Is there a gap in a chain that penalizes one entangled pair state?

Each site of an infinite chain has the states |0⟩, |1⟩, |2⟩, and H = Σhᵢ, where hᵢ acts on 2 consecutive sites as P₁, the projector on
P₁: |00⟩ − 2|11⟩ + 3|22⟩
Bound Δ, the infimum of the positive spectrum over all finite defects and domain walls between zero-energy states.

All bounds are rounded outwards (lower ones down, upper ones up). The percentage width comes from the printed bounds, as does the percentage after “at least”, which is rounded down.

Up to period 3, the repeating patterns on which no term acts are 01, 02, 12, 012 and 021.

Upper bounds. H maps a finite defect in such patterns only to other shapes and positions of it, and any positive level among these is at least Δ (z is the Bloch phase per step, tried at ±1). A search of hundreds of defects for low levels gave these examples:
- …0101 1 1010…, …1010 0 0101…, …1010 22 1010… and …0101 22 0101… form a closed class, which travels in steps of 2. On it 14H = [[8,−2−2z⁻¹,−6,−6], [−2−2z,2,3,3z], [−6,3,9,0], [−6,3z⁻¹,0,9]]. At z = 1 there are 2 zero modes, and the next level is 9/14.
- …0202 2 2020…, …2020 0 0202…, …2020 11 2020… and …0202 11 0202… form a closed class, which travels in steps of 2. On it 14H = [[18,3+3z⁻¹,−6,−6], [3+3z,2,−2,−2z], [−6,−2,4,0], [−6,−2z⁻¹,0,4]]. At z = 1 there are 2 zero modes, and the next level is 2/7.
- …1212 2 2121…, …2121 1 1212…, …2121 00 2121… and …1212 00 1212… form a closed class, which travels in steps of 2. On it 14H = [[18,−6−6z⁻¹,3,3], [−6−6z,8,−2,−2z], [3,−2,1,0], [3,−2z⁻¹,0,1]]. At z = 1 there are 2 zero modes, and the next level is 1/14.

On 3 sites, h₁+h₂ splits the strings on which it acts into connected classes:
000 011 022 110 220: [[2,−2,3,−2,3], [−2,4,−6,0,0], [3,−6,9,0,0], [−2,0,0,4,−6], [3,0,0,−6,9]]/14, eigenvalues 0 (×3), 13/14, 15/14
001 100 111 122 221: [[1,0,−2,0,3], [0,1,−2,3,0], [−2,−2,8,−6,−6], [0,3,−6,9,0], [3,0,−6,0,9]]/14, eigenvalues 0 (×3), 5/7, 9/7
002 112 200 211 222: [[1,−2,0,0,3], [−2,4,0,0,−6], [0,0,1,−2,3], [0,0,−2,4,−6], [3,−6,3,−6,18]]/14, eigenvalues 0 (×3), 5/14, 23/14

A short certificate, checked exactly, is M = 0.25{h₁,h₂} + 0.49{h₂,h₃} + 0.26{h₃,h₄} + 0.5{h₁,h₃} + 0.5{h₂,h₄} + {h₁,h₄} + 0.12h₁ + 0.36h₂ + 0.36h₃ + 0.13h₄ ≥ 0, with h² = h. The anticommutators have total weight 1 at each distance up to 3, as in H², and farther terms commute and have products ≥ 0. So the translates of M add up to at most H² − 0.03H, and Δ ≥ 0.03.

Lower bounds. Let εₘ be the least nonzero level of m consecutive terms with open ends. Terms more than 1 apart commute, so their products are ≥ 0, and ‖h‖ ≤ 1. Squaring the block and adding its translates, as Knabe did, then gives Δ ≥ (mεₘ − 1)/(m − 1), which no length below makes positive. Gosset and Mozgunov's weights j(m + 1 − j) on the terms give (28/27)(ε₆ − 3/28) at m = 6. More flexibly, a semidefinite program makes Σᵢⱼhᵢhⱼ/(m − |i − j|) − γΣhᵢ/m + Y⊗1 − 1⊗Y ≥ 0 on the block, where Y acts on the excited states of m − 1 terms, within each class of strings that they connect. Over all translates Y cancels and only distant products are missing, so H² ≥ γH and Δ ≥ γ.
m | largest matrix | εₘ ≥ | in the class of | Gosset–Mozgunov | unknowns in Y | γ | seconds
2 | 5 | 5/14 | 002 | none | 1 | fails (≈ −0.29) | 0.01
3 | 15 | 0.2645 | 0000 | none | 9 | 0.0308 | 0.04
4 | 29 | 0.1986 | 00212 | none | 72 | 0.0637 | 0.1
5 | 87 | 0.1662 | 000000 | 0.0255 | 579 | 0.0644 | 0.5
6 | 181 | 0.1390 | 0000212 | 0.0330 | 4681 | 0.0646 | 23

What mattered at m = 5. Each version of that inequality is limited by a worst block state (uncertified), whose products at distance 0, 1, … add up to about the best γ, in units of its energy. With Y = 0 it has 9, 25, 32, 25, 9% of its energy on successive terms (averaged over degenerate states), whereas Y forces equal shares.
version | products by distance | γ
Y = 0 | 1.000, −1.030, ≈0, ≈0, ≈0 | none
no products beyond distance 1 | 1.000, −1.047 | none
full | 1.0000, −0.9760, 0.0404, ≈0, ≈0 | 0.0644

So 0.0646 ≤ Δ ≤ 1/14, a width of 9.6% of the upper bound. The level ε₆ exceeds Δ by at least 94%.